Carrying a lower bound's operators from one geometry to the next: 5 electrons in 4 orbitals of the radical [CH2]C(O)F with its C1–C2 bond stretched to 3.25 Å

The radical C₂H₄FO (SMILES [CH2]C(O)F, with its heavy atoms numbered from the left), with its C1–C2 bond stretched from 1.47 to 3.25 Å. We keep 5 electrons in 4 localized ROHF/6-31G orbitals of the doublet, and freeze the other 28. Filled in the mean field: 1 = p(O), 2 = σ(C1–C2). Half filled: 3 = p(C1). Empty: 4 = σ*(C1–C2).

Let a_p and b_p remove an up and a down electron from orbital p, and E_pq = a_p†a_q + b_p†b_q. Then H = Σ h_pq E_pq + ½ Σ (pq|rs) (E_pq E_rs − δ_qr E_ps) is defined by these rounded integrals, with h_pq = h_qp and (pq|rs) = (qp|rs) = (rs|pq). Any others are set to zero. That can drop small repulsion integrals, apart from their mean field, which we add to h. With that and the rounding, this H is only a model of the active space. Energies are in millihartree.
h11 = −1901, h22 = −1525, h33 = −1300, h44 = −1455, h12 = −54, h13 = 1, h14 = −25, h23 = −7, h24 = 44, h34 = −24
(11|11) = 733, (11|22) = 232, (11|33) = 136, (11|44) = 265, (22|22) = 400, (22|33) = 323, (22|44) = 397, (33|33) = 568, (33|44) = 352, (44|44) = 418
(12|12) = 6, (14|14) = 19, (23|23) = 18, (24|24) = 173, (34|34) = 20
(11|12) = 18, (11|13) = 5, (11|14) = 79, (11|23) = −6, (11|24) = −78, (11|34) = 11, (22|12) = 2, (22|13) = −2, (22|14) = −25, (22|24) = −26, (22|34) = 8, (33|12) = −25, (33|13) = −3, (33|14) = −33, (33|23) = 18, (33|24) = 147, (33|34) = −13, (44|14) = −21, (44|23) = −2, (44|24) = −9, (44|34) = 3
(12|14) = 2, (12|23) = −2, (12|24) = −28, (12|34) = 2, (13|23) = −3, (13|34) = −3, (14|24) = −11, (23|24) = 13, (23|34) = 16, (24|34) = −14

E₀ is the lowest energy of this finite-basis H for 5 electrons with total spin 1/2. ⟨H⟩ is linear in the moments γ_pq = ⟨E_pq⟩ and Γ(pq|rs) = ⟨E_pq E_rs⟩ − δ_qr γ_ps, the spin-free one- and two-electron reduced density matrices (RDMs). As H is real, we can take the state to be real, with γ_pq = γ_qp and Γ(pq|rs) = Γ(rs|pq) = Γ(qp|sr). Minimizing ⟨H⟩ over all values of the moments that meet a chosen set of necessary conditions is a semidefinite program, and gives a lower bound (the variational 2-RDM method, or bootstrap).

Our operators are the excitations E_pq, the triplet excitations M_pq = √6 b_p†a_q, the singlet pairs S_pq = b_q a_p + b_p a_q, the triplet pairs T_pq = √6 a_q a_p, the hole pairs S† and T†, and c_p = √2 a_p and c†. The square roots only clear fractions. Averaging a state over all directions of its spin leaves γ and Γ unchanged, so we always do so, for trial states too. Then γ and Γ determine the averages of our operators' products. Normal ordering gives
⟨E_pq†E_rs⟩ = δ_pr γ_qs + Γ(qp|rs)
⟨M_pq†M_rs⟩ = 3δ_pr γ_qs − Γ(qp|rs) − 2Γ(qs|rp)
⟨S_pq†S_rs⟩ = Γ(pr|qs) + Γ(ps|qr)
⟨T_pq†T_rs⟩ = Γ(pr|qs) − Γ(ps|qr)
For holes, add 2δ_pq w_rs + 2δ_rs w_pq − δ_ps w_rq − δ_rq w_ps to each Γ(pq|rs), where w = δ − γ.

The N-representability conditions that we impose are:
- Sum rules, two for the number of electrons and one for the total spin: Σ γ_pp = 5, Σ_r Γ(pq|rr) = 4γ_pq and Σ Γ(pq|qp) = −4.
- Box bounds: 0 ≤ γ_pp ≤ 2, 0 ≤ Γ(pp|qq) ≤ 4, and any other γ is within ±1 and Γ within ±2.
- ⟨A†A⟩ ≥ 0 for each single operator A above.
- The square O†O has ⟨O†O⟩ ≥ 0 for every real combination O of the operators in a chosen basis, so that their moment matrix ⟨A†B⟩ is positive semidefinite. It has a block for each type of operator, and the constant 1 counts as type E. Complete blocks give the P (S, T), Q (S†, T†) and G (E, M) conditions.

This H is small enough to diagonalize, so we do that first. To make a trial state, we take the main kets of the exact lowest state, and optimize and round their amplitudes. This trial state, which we don't normalize, gives an upper bound. In its kets, pq creates the singlet pair a_p†b_q† + a_q†b_p†, pp creates a_p†b_p†, and a lone p creates a_p†.
ψ = 20|11 22 3⟩ − 9|11 44 3⟩ − 5|11 23 4⟩ − 2|11 24 3⟩ + |11 33 4⟩ − |11 44 2⟩ − |12 44 3⟩ − |22 34 1⟩
Its energy is U ≈ −5291.423. The orbitals hold 1.99, 1.61, 1.00 and 0.40 electrons. By the gap we mean U minus the lower bound, and by a gain or loss a rise or fall of the lower bound. We also solve with complete blocks beforehand, and use that bound and E₀ to judge our progress and decide when to stop.

We start with the operators that come nearest to annihilating ψ, those whose ⟨A†A⟩ in ψ is under 0.1 times its average over all states with this number and spin:
Block E: E12, E13, E14
Block M: M11, M12, M13, M14
Block S: S24, S33
Block S†: all but S22†, S23†, S34† and S44†
Block T: T24
Block T†: T12†, T13†, T14†
Block c†: c1†
The bound is then −7719.

At each step we look for single operators or small groups that would rule out the current minimizer, and shortlist them, mainly by cheap estimates that use ψ. We try each candidate by solving again, and keep the one that raises the bound most per operator. Those that we show or work through are picked afterwards: the winner, and a sample that favours large gains and violations. Choices are made before rounding, and ties or very near ties are broken arbitrarily. Gains, losses and computed bounds follow from the rounded gaps, so a very small gain or loss shows as zero. Moments, matrix entries, weights and other diagnostics are each rounded from unrounded values, so they can disagree in the last digits, or show as zero when small. Numbers are computed in floating point unless they are called proved. Proved bounds are rounded outwards, and the windows between them come from the printed numbers, as do percentages. By the minimizer we mean the optimal moments, taken near their analytic centre if they aren't unique.

The dual solution is a certificate: it writes ⟨H⟩ as the bound plus nonnegative terms, such as weighted squares. A term's slack is its value in ψ, so the slacks add up to the gap and show where the bound, or ψ, falls short. In a tight certificate, an operator's square can therefore have a large weight only if the operator nearly annihilates ψ. A certificate's split into squares isn't unique, so squares that we quote in different places can come from different splits.

Step 1. The gap is 2428. We try 48 candidates, and show 10.
Terms with most slack, taking at most one from each block: 290(2 + Γ(24|33)) has 586; 173(2 + Γ(24|24)) has 227; 82(2 − Γ(11|24)) has 160.
(a) The minimizer has Γ(12|12) = −2 (0.00 in ψ; coefficient 6 in ⟨H⟩, counting every term with this moment), γ11 = 2, γ22 = 2, Γ(11|11) = 2 and Γ(22|22) = 2. For O = S11† + S22†,
⟨O†O⟩ = [4 − 4γ11 + 2Γ(11|11)] + [4 − 4γ22 + 2Γ(22|22)] + 4Γ(12|12) = 0.00 + 0.00 − 8.00 = −8.00, against 0.62 in ψ.
Adding S22† would constrain Γ(12|42), Γ(22|24), γ24, γ12 and 4 more, whose box-bound terms have slack 111 + 110 + 55 + 46 + 72 = 394. It gains 506.
(b) The minimizer has Γ(12|22) = 2 (0.01 in ψ; coefficient 4 in ⟨H⟩), Γ(11|22) = 4 and Γ(12|21) = −2. For O = M12 + M22,
⟨O†O⟩ = [3γ22 − 2Γ(11|22) − Γ(12|21)] + [3γ22 − 3Γ(22|22)] − 6Γ(12|22) = 0.00 + 0.00 − 12.00 = −12.00, against 0.2 in ψ.
Adding M22 would constrain Γ(12|24), Γ(12|22) and Γ(12|23), whose box-bound terms have slack 84 + 16 + 8 = 108. It gains 148.
(c) The minimizer has γ14 = 1 (0.04 in ψ; coefficient −50 in ⟨H⟩) and Γ(12|24) = 2 (−0.04 in ψ; coefficient −56 in ⟨H⟩). For A = T12† and B = T24†,
⟨A†A⟩ = 6 − 3γ11 − 3γ22 + Γ(11|22) − Γ(12|21) = 0
⟨A†B⟩ = 3γ14 + Γ(12|24) − Γ(14|22) = 6, ⟨B†B⟩ = 6 − 3γ22 − 3γ44 + Γ(22|44) − Γ(24|42) = 0
So O = A − B has ⟨O†O⟩ = −12, against 0.1 in ψ.
Adding T24† would constrain Γ(12|24), γ12, Γ(14|42), γ14 and 2 more, whose box-bound terms have slack 84 + 46 + 21 + 12 + 8 = 171. It gains 184.
Gains from other candidates: E24 and E42 → 538; E43 → 20; M22 and M23 → 273; S22 and S44 → 866; S23† → 218; S44† → 316; T34† → 18.
We keep S22†, which puts a singlet pair into σ(C1–C2).

In tables, O combines the new operators, and perhaps some already in the basis, so that its square has a negative average at the minimizer.

Steps 2 to 11, showing only what we keep:
step | gap | add | O | ⟨O†O⟩ | in ψ | gain
2 | 1922 | S44† | S11† + S44† | −8.0 | 3.0 | 696
3 | 1226 | S23† | S23† + S33† | −12 | 0.2 | 280
4 | 946 | S34† | S33† − 0.9 S34† | −10 | 0.7 | 269
5 | 677 | T24† | T12† − T24† | −8.2 | 0.15 | 255
6 | 422 | S44 | S24 − S44 | −5.1 | 0.71 | 180
7 | 242.0 | S22 | S24 − 0.8 S22 | −3.1 | 1.8 | 111.6
8 | 130.4 | S14 | S14 + 0.9 S44 | −2.9 | 0.92 | 64.5
9 | 65.9 | S34 | S34 + 0.9 S44 | −5.5 | 0.79 | 44.5
10 | 21.35 | T23† | T14† + T23† | −7.6 | 0.49 | 9.07
11 | 12.28 | S23 | S34 + 0.5 S23 − 0.3 S44 | −0.23 | 0.11 | 3.97

With 11 operators added, the gap is 8.31. We stop here, and accept this gap against the 4.61 that complete blocks would leave. We try removing each operator in turn, and drop 9 that add little. We keep these, with a gap of 8.38:
Complete blocks: S†
Block S: all but S11, S12 and S13
Block T†: all but T34†

The sum-of-squares certificate for the conditions that we chose, rounded to rational numbers and verified in exact arithmetic, proves E₀ ≥ −5299.81. These are some of its main squares:
weight | operator | slack
145 | S12† − 0.75 S14† + 0.12 S22† − 0.08 S24† + … | 0.3
140 | S24† − 0.38 S22† − 0.17 S44† + 0.09 S33† + … | 0.3
55 | S24 − 0.85 S44 − 0.43 S22 − 0.16 S34 + … | 0.7
17 | S34 + 0.45 S23 − 0.22 S44 − 0.18 S33 + … | 1.1
To see why S12† and S22† go together, note that S12†|12 44 3⟩ = −S22†|11 44 3⟩. These kets have amplitudes −1 and −9 in ψ, so they cancel in S12† + 0.11 S22†. Its square averages to 0.000093 in ψ, against 0.0076 for S12† alone.
Note that S22†|11 44 3⟩ = S44†|11 22 3⟩. These kets have amplitudes −9 and 20 in ψ, so they cancel in S22† + 0.45 S44†. Its square averages to 0.0076 in ψ, against 0.62 for S22† alone.
Note that S44|11 44 3⟩ = S22|11 22 3⟩. These kets have amplitudes −9 and 20 in ψ, so they cancel in S44 + 0.45 S22. Its square averages to 0.026 in ψ, against 0.64 for S44 alone.

With the trial state, we have proved −5299.81 ≤ E₀ ≤ −5291.42, a window of 8.39. Our earlier diagonalization gave E₀ ≈ −5292.44, so the lower bound is off by 7.37 and the upper by 1.02.

The next geometry: 5 electrons in 4 orbitals of the radical [CH2]C(O)F with its C1–C2 bond stretched to 2.70 Å. We number each geometry's orbitals to match the last as well as we can, by their names, integrals and mean-field density, and carry each operator over by those numbers. H now has these integrals:
h11 = −1940, h22 = −1673, h33 = −1387, h44 = −1528, h12 = −50, h14 = −14, h23 = −5, h24 = 33, h34 = −7
(11|11) = 739, (11|22) = 243, (11|33) = 153, (11|44) = 274, (22|22) = 446, (22|33) = 352, (22|44) = 437, (33|33) = 566, (33|44) = 372, (44|44) = 458
(12|12) = 4, (14|14) = 17, (23|23) = 19, (24|24) = 164, (34|34) = 20
(11|12) = 14, (11|14) = 71, (11|24) = −70, (11|34) = 3, (22|14) = −26, (22|24) = −20, (22|34) = 2, (33|12) = −21, (33|14) = −30, (33|23) = 5, (33|24) = 137, (33|34) = −3, (44|14) = −23, (44|24) = −13
(12|24) = −23, (13|23) = −3, (13|34) = −3, (14|24) = −8, (23|24) = 4, (23|34) = 19, (24|34) = −4

As before, we first diagonalize H, solve with complete blocks, and make a trial state:
ψ = 50|11 22 3⟩ − 17|11 44 3⟩ − 10|11 23 4⟩ − 5|11 24 3⟩ − 2|12 44 3⟩ − |22 34 1⟩
Its energy is U ≈ −5535.851, and its correlation energy, counted from its first ket, is 63. The orbitals hold 2.00, 1.75, 1.00 and 0.25 electrons.

With the same 22 operators, the bound is −5543.69 and the gap is 7.84. This is what removing some of them would lose, for the last H and for this one:
operator | loss before | loss now
S23 | 3.96 | 3.66
S33 | 2.43 | 1.26
S13† | 134.8 | 27.7
S22† | 529 | 395
S23† | 24.7 | 5.89
T13† | 85.0 | 16.45

If a square averages to −v at the minimizer, forcing it up to zero should raise the bound by about kv²/2, where k is its stiffness. A new operator often gains more than that, since it allows other squares too. One extra solve gives the stiffness of every square: 1/k = gᵀ(∇²Φ)⁻¹g, where g is the gradient of that average with respect to the independent moments, and Φ = −μ Σ log det is the interior-point solver's barrier, summed over the blocks and scalar inequalities, at the central path's point with μ = gap/200. These estimates can be a poor guide, so we leave them out at steps where box bounds account for much of the gap.

Step 1. The gap is 7.84. We try 22 candidates, and show 7.
Terms with most slack: the square of T24† + 0.32 T14† − 0.12 T12† + … with weight 23 has 2.2; the square of S23† − 0.61 S11† + 0.39 S12† + 0.38 S34† + … with weight 23 has 1.4.
(a) The minimizer has Γ(13|34) = 0.141 (0.03 in ψ; coefficient −6 in ⟨H⟩), γ33 = 1, Γ(13|31) = −0.987 and Γ(34|43) = −0.16. For O = E13 − 0.2 E43,
⟨O†O⟩ = [γ33 + Γ(13|31)] + 0.04[γ33 + Γ(34|43)] − 0.4Γ(13|34) = 0.0130 + 0.0336 − 0.0564 = −0.0098, against 0.028 in ψ.
Adding E13 and E43 would give the enlarged matrix the lowest eigenvalue −0.010, whose eigenvector's square has stiffness 2400, which suggests a gain of 0.12. They gain 0.18.
(b) The minimizer has Γ(24|24) = −0.647 (−0.58 in ψ; coefficient 164 in ⟨H⟩), Γ(14|24) = 0.157 (0.07 in ψ; coefficient −16 in ⟨H⟩), Γ(11|22) = 3.49, Γ(12|21) = −1.73, Γ(12|22) = 0.01, Γ(22|22) = 1.76 and Γ(44|44) = 0.245. For O = S44 + 0.4 S22 − 0.2 S12,
⟨O†O⟩ = 2Γ(44|44) + 0.32Γ(22|22) + 0.04[Γ(11|22) + Γ(12|21)] + 1.6Γ(24|24) − 0.8Γ(14|24) − 0.32Γ(12|22) = 0.490 + 0.563 + 0.070 − 1.035 − 0.126 − 0.003 = −0.041, against 0.038 in ψ.
Adding S12 would give eigenvalue −0.046 and stiffness 740, so we expect 0.78. It gains 1.18.
(c) The minimizer has Γ(14|44) = 0.035 (0.00 in ψ; coefficient −46 in ⟨H⟩), γ44 = 0.260, Γ(11|44) = 0.487 and Γ(14|41) = −0.24. For O = M14 + M44,
⟨O†O⟩ = [3γ44 − 2Γ(11|44) − Γ(14|41)] + [3γ44 − 3Γ(44|44)] − 6Γ(14|44) = 0.046 + 0.045 − 0.210 = −0.119, against 0.16 in ψ.
Adding M14 and M44 would give eigenvalue −0.059 and stiffness 100, so we expect 0.17. They gain 0.25.
Gains from other candidates: E14, E24 and E42 → 0.01; M21 and M22 → 0.58; M24, M33 and M42 → 0.67; T34† → 0.03.
We keep S12, which takes a singlet pair from p(O) and σ(C1–C2).

Step 2. The gap is 6.66. We try 22 candidates, and show 10.
Slack in each block or other part of the certificate, leaving out any that rounds to zero: single operators 2.6, S 1.7, S† 2.1, T† 0.3.
(a) The minimizer has Γ(44|44) = 0.252 (0.20 in ψ), Γ(14|44) = 0.018 (0.000 in ψ; coefficient −46 in ⟨H⟩), γ44 = 0.252, Γ(11|44) = 0.484 and Γ(14|41) = −0.24. For O = M44 + 0.8 M14,
⟨O†O⟩ = [3γ44 − 3Γ(44|44)] + 0.64[3γ44 − 2Γ(11|44) − Γ(14|41)] − 4.8Γ(14|44) = 0.000 + 0.018 − 0.086 = −0.068, against 0.16 in ψ.
Adding M14 and M44 would give eigenvalue −0.041 and stiffness 120, so we expect 0.10. They gain 0.18.
(b) The minimizer has Γ(22|22) = 1.758 (1.70 in ψ), γ22 = 1.758, Γ(11|22) = 3.500, Γ(12|21) = −1.75 and Γ(12|22) = 0.016. For O = M22 + 0.8 M12,
⟨O†O⟩ = [3γ22 − 3Γ(22|22)] + 0.64[3γ22 − 2Γ(11|22) − Γ(12|21)] − 4.8Γ(12|22) = 0.000 + 0.015 − 0.077 = −0.062, against 0.14 in ψ.
Adding M12 and M22 would give eigenvalue −0.040 and stiffness 410, so we expect 0.33. They gain 0.30.
(c) The minimizer has Γ(34|43) = −0.13 (−0.07 in ψ; coefficient 20 in ⟨H⟩) and Γ(13|34) = 0.12 (0.03 in ψ; coefficient −6 in ⟨H⟩). For A = S34, B = S23 and C = S13,
⟨A†A⟩ = Γ(33|44) + Γ(34|43) = 0.118
⟨A†B⟩ = Γ(23|34) + Γ(24|33) = −0.322, ⟨B†B⟩ = Γ(22|33) + Γ(23|32) = 0.88
⟨A†C⟩ = Γ(13|34) + Γ(14|33) = 0.14, ⟨B†C⟩ = Γ(12|33) + Γ(13|32) = 0.01, ⟨C†C⟩ = Γ(11|33) + Γ(13|31) = 1.00
So O = A + 0.4B − 0.1C has ⟨O†O⟩ = −0.018, against 0.054 in ψ.
Adding S13 would give eigenvalue −0.018 and stiffness 1500, so we expect 0.24. It gains 0.33.
Gains from other candidates: E11 and E33 → 0.11; E12, E14 and E44 → 0.23; E12 and E44 → 0.17; E13 and E43 → 0.28; M13 and M43 → 0.03; M14, M33 and M44 → 0.21; T34† → 0.16.
We keep S13, which takes a singlet pair from p(O) and p(C1).

With 2 operators added, the gap is 6.33. We stop here, and accept this gap against the 3.67 that complete blocks would leave. We try removing each operator in turn, and drop S14, which adds little. The gap is then 6.35.

The sum-of-squares certificate for the conditions that we chose, rounded to rational numbers and verified in exact arithmetic, proves E₀ ≥ −5542.20. These are some of its main squares:
weight | operator | slack
137 | S24† − 0.37 S22† − 0.13 S44† − 0.11 S12† + … | 0.1
131 | S14† − 0.74 S12† − 0.06 S22† + … | 0.001
56 | S44 − 0.85 S24 + 0.37 S22 − 0.08 S12 + … | 0.3
26 | S34 + 0.37 S23 − 0.1 S24 − 0.07 S13 + … | 1.3
Note that S22†|11 44 3⟩ = S44†|11 22 3⟩. These kets have amplitudes −17 and 50 in ψ, so they cancel in S22† + 0.34 S44†. Its square averages to 0 in ψ, against 0.39 for S22† alone.

With the trial state, we have proved −5542.20 ≤ E₀ ≤ −5535.85, a window of 6.35, or 10% of ψ's correlation energy. Our earlier diagonalization gave E₀ ≈ −5536.30, so the lower bound is off by 5.90 and the upper by 0.45.

The next geometry: 5 electrons in 4 orbitals of the radical [CH2]C(O)F. H now has these integrals:
h11 = −2085, h22 = −2591, h33 = −1747, h44 = −1545, h12 = −40, h13 = 1, h14 = 7, h23 = 2, h24 = 15, h34 = −2
(11|11) = 752, (11|22) = 288, (11|33) = 215, (11|44) = 293, (22|22) = 724, (22|33) = 474, (22|44) = 649, (33|33) = 541, (33|44) = 466, (44|44) = 630
(12|12) = 2, (14|14) = 7, (23|23) = 38, (24|24) = 153, (34|34) = 27
(11|12) = 9, (11|13) = −20, (11|14) = 40, (11|24) = −44, (11|34) = −3, (22|12) = −9, (22|13) = 7, (22|14) = −21, (22|23) = −2, (22|24) = −11, (22|34) = 2, (33|12) = −10, (33|13) = 7, (33|14) = −17, (33|24) = 97, (33|34) = 5, (44|12) = −7, (44|13) = 6, (44|14) = −20, (44|24) = −9, (44|34) = 2
(12|23) = 3, (12|24) = −9, (13|14) = −2, (13|23) = −3, (13|34) = −2, (14|24) = −5, (23|34) = 28, (24|34) = 2

As before, we first diagonalize H, solve with complete blocks, and make a trial state:
ψ = 200|11 22 3⟩ − 15|11 44 3⟩ − 7|11 23 4⟩ − 3|11 24 3⟩ − |12 44 3⟩
Its energy is U ≈ −7148.192, and its correlation energy, counted from its first ket, is 13.2. The orbitals hold 2.00, 1.99, 1.00 and 0.01 electrons.

With the same 23 operators, the bound is −7151.96 and the gap is 3.77. This is what removing some of them would lose, for the last H and for this one:
operator | loss before | loss now
S22 | 58.7 | 3.43
S24 | 267.5 | 57.1
S34 | 4.67 | 2.81
S44 | 207.7 | 50.2
S11† | 636 | 521
S44† | 159.3 | 39.5

Step 1. The gap is 3.77. We try 22 candidates, and show 7.
(a) The minimizer has Γ(14|44) = 0.065 (0.00 in ψ; coefficient −40 in ⟨H⟩), Γ(11|44) = 0.03, Γ(14|41) = −0.02 and Γ(44|44) = 0.02. For O = S14 − 0.9 S44,
⟨O†O⟩ = [Γ(11|44) + Γ(14|41)] + 1.62Γ(44|44) − 3.6Γ(14|44) = 0.010 + 0.032 − 0.234 = −0.192, against 0.031 in ψ.
Adding S14 would give eigenvalue −0.12 and stiffness 58, so we expect 0.42. It gains 0.49.
(b) The minimizer has Γ(14|44) = 0.07 (0.00 in ψ; coefficient −40 in ⟨H⟩). For A = M14 and B = M44,
⟨A†A⟩ = 3γ44 − 2Γ(11|44) − Γ(14|41) = 0.00
⟨A†B⟩ = −3Γ(14|44) = −0.20, ⟨B†B⟩ = 3γ44 − 3Γ(44|44) = 0
So O = A + B has ⟨O†O⟩ = −0.40, against 0.006 in ψ.
Adding M14 and M44 would give eigenvalue −0.20 and stiffness 24, so we expect 0.48. They gain 0.47.
Gains from other candidates: E14, E22 and E33 → 0.46; E14 and E34 → 0.02; E14 and E44 → 0.43; M14 and M34 → 0.01; T34† → 0.35.
We keep S14, which takes a singlet pair from p(O) and σ*(C1–C2). Since S14 takes an electron from the nearly empty σ*(C1–C2), it nearly annihilates ψ, and its square averages to only 0.013 there. The new certificate has S14 in the square of S24 + 0.72 S44 + 0.21 S34 − 0.13 S14 + …, with weight 34, and its cross terms with S14 supply −13 of the coefficient −40 of Γ(14|44) in ⟨H⟩.

Step 2. The gap is 3.28. We try 22 candidates, and show 6.
Slack by part: single operators 0.78, S 1.14, S† 1.33, T† 0.03.
Terms with most slack: the square of S23† + 0.09 S34† − 0.04 S13† + 0.04 S14† + … with weight 161 has 1.0; the square of S34 + 0.09 S23 + 0.03 S44 + … with weight 149 has 1.0.
(a) For A = M22 and B = M21,
⟨A†A⟩ = 3γ22 − 3Γ(22|22) = 0
⟨A†B⟩ = 3γ12 − 3Γ(12|22) = 0.0036, ⟨B†B⟩ = 3γ11 − 2Γ(11|22) − Γ(12|21) = 0.048
So O = A − 0.1B has ⟨O†O⟩ = −0.00024, against 0.0056 in ψ.
Adding M21 and M22 would give eigenvalue −0.00027 and stiffness 300000, so we expect 0.01. They gain 0.03.
(b) The minimizer has Γ(24|24) = −0.179 (−0.149 in ψ; coefficient 153 in ⟨H⟩) and Γ(14|41) = −0.0161 (−0.0131 in ψ; coefficient 7 in ⟨H⟩). For A = E24, B = E14 and C = E42,
⟨A†A⟩ = γ44 + Γ(24|42) = 0.01610
⟨A†B⟩ = Γ(14|42) = −0.00163, ⟨B†B⟩ = γ44 + Γ(14|41) = 0.0003
⟨A†C⟩ = Γ(24|24) = −0.1788, ⟨B†C⟩ = Γ(14|24) = 0.0133, ⟨C†C⟩ = γ22 + Γ(24|42) = 1.98
So O = A + 0.8B + 0.08C has ⟨O†O⟩ = −0.00055, against 0.00024 in ψ.
Adding E14, E24 and E42 would give eigenvalue −0.00037 and stiffness 64000, so we expect less than 0.01. They gain 0.03.
(c) The minimizer has Γ(24|24) = −0.179 (−0.149 in ψ; coefficient 153 in ⟨H⟩) and Γ(23|34) = −0.090 (−0.058 in ψ; coefficient 56 in ⟨H⟩). For A = M24, B = M42 and C = M33,
⟨A†A⟩ = 3γ44 − 2Γ(22|44) − Γ(24|42) = 0.048
⟨A†B⟩ = −3Γ(24|24) = 0.536, ⟨B†B⟩ = 3γ22 − 2Γ(22|44) − Γ(24|42) = 5.95
⟨A†C⟩ = −2Γ(23|34) − Γ(24|33) = 0.18, ⟨B†C⟩ = −2Γ(23|34) − Γ(24|33) = 0.18, ⟨C†C⟩ = 3γ33 − 3Γ(33|33) = 3.00
So O = A − 0.1B − 0.05C has ⟨O†O⟩ = −0.0084, against 0.0050 in ψ.
Adding M24, M33 and M42 would give eigenvalue −0.0087 and stiffness 42000, so we expect 1.6. They gain 2.17.
Gains from other candidates: M12 and M22 → 0.03; M13 and M44 → 0.01; M14, M24 and M42 → 0.03.
We keep M24, M33 and M42. Note that M24|11 44 3⟩ = −M42|11 22 3⟩. These kets have amplitudes −15 and 200 in ψ, so they cancel in M24 − 0.075 M42. Its square averages to 0.0038 in ψ, against 0.037 for M24 alone. The new certificate has M42 in the square of M24 − 0.08 M42 − 0.05 M33, with weight 308, and its cross terms with M42 supply 142 of the coefficient 153 of Γ(24|24) in ⟨H⟩.

With 4 operators added, the gap is 1.107. We stop here, and accept this gap against the 0.676 that complete blocks would leave. We try removing each operator in turn, but drop none.

The sum-of-squares certificate for the conditions that we chose, rounded to rational numbers and verified in exact arithmetic, proves E₀ ≥ −7149.300. These are some of its main squares:
weight | operator | slack
308 | M24 − 0.08 M42 − 0.05 M33 | 0.23
277 | S24 − 0.15 S44 + 0.12 S33 − 0.08 S14 + … | 0.03
243 | S24† − 0.18 S22† + 0.11 S14† − 0.08 S33† + … | 0.01
19 | S44 + 0.56 S33 − 0.37 S14 + 0.08 S22 + … | 0.08
Since M24 puts an electron into the nearly full σ(C1–C2), it nearly annihilates ψ, and its square averages to only 0.037 there.

With the trial state, we have proved −7149.300 ≤ E₀ ≤ −7148.192, a window of 1.108, or 8.4% of ψ's correlation energy. Our earlier diagonalization gave E₀ ≈ −7148.281, so the lower bound is off by 1.019 and the upper by 0.089.

Here is a summary, with the gap that each H has if we give it the final basis, or complete blocks:
C1–C2 in Å | gap at first | added | dropped | kept | gap then | with the final basis | with complete blocks
3.25 | 2428 | 11 | 9 | 22 | 8.38 | 5.58 | 4.61
2.7 | 7.84 | 2 | 1 | 23 | 6.35 | 5.15 | 3.67
1.47 | 3.77 | 4 | 0 | 27 | 1.107 | 1.107 | 0.676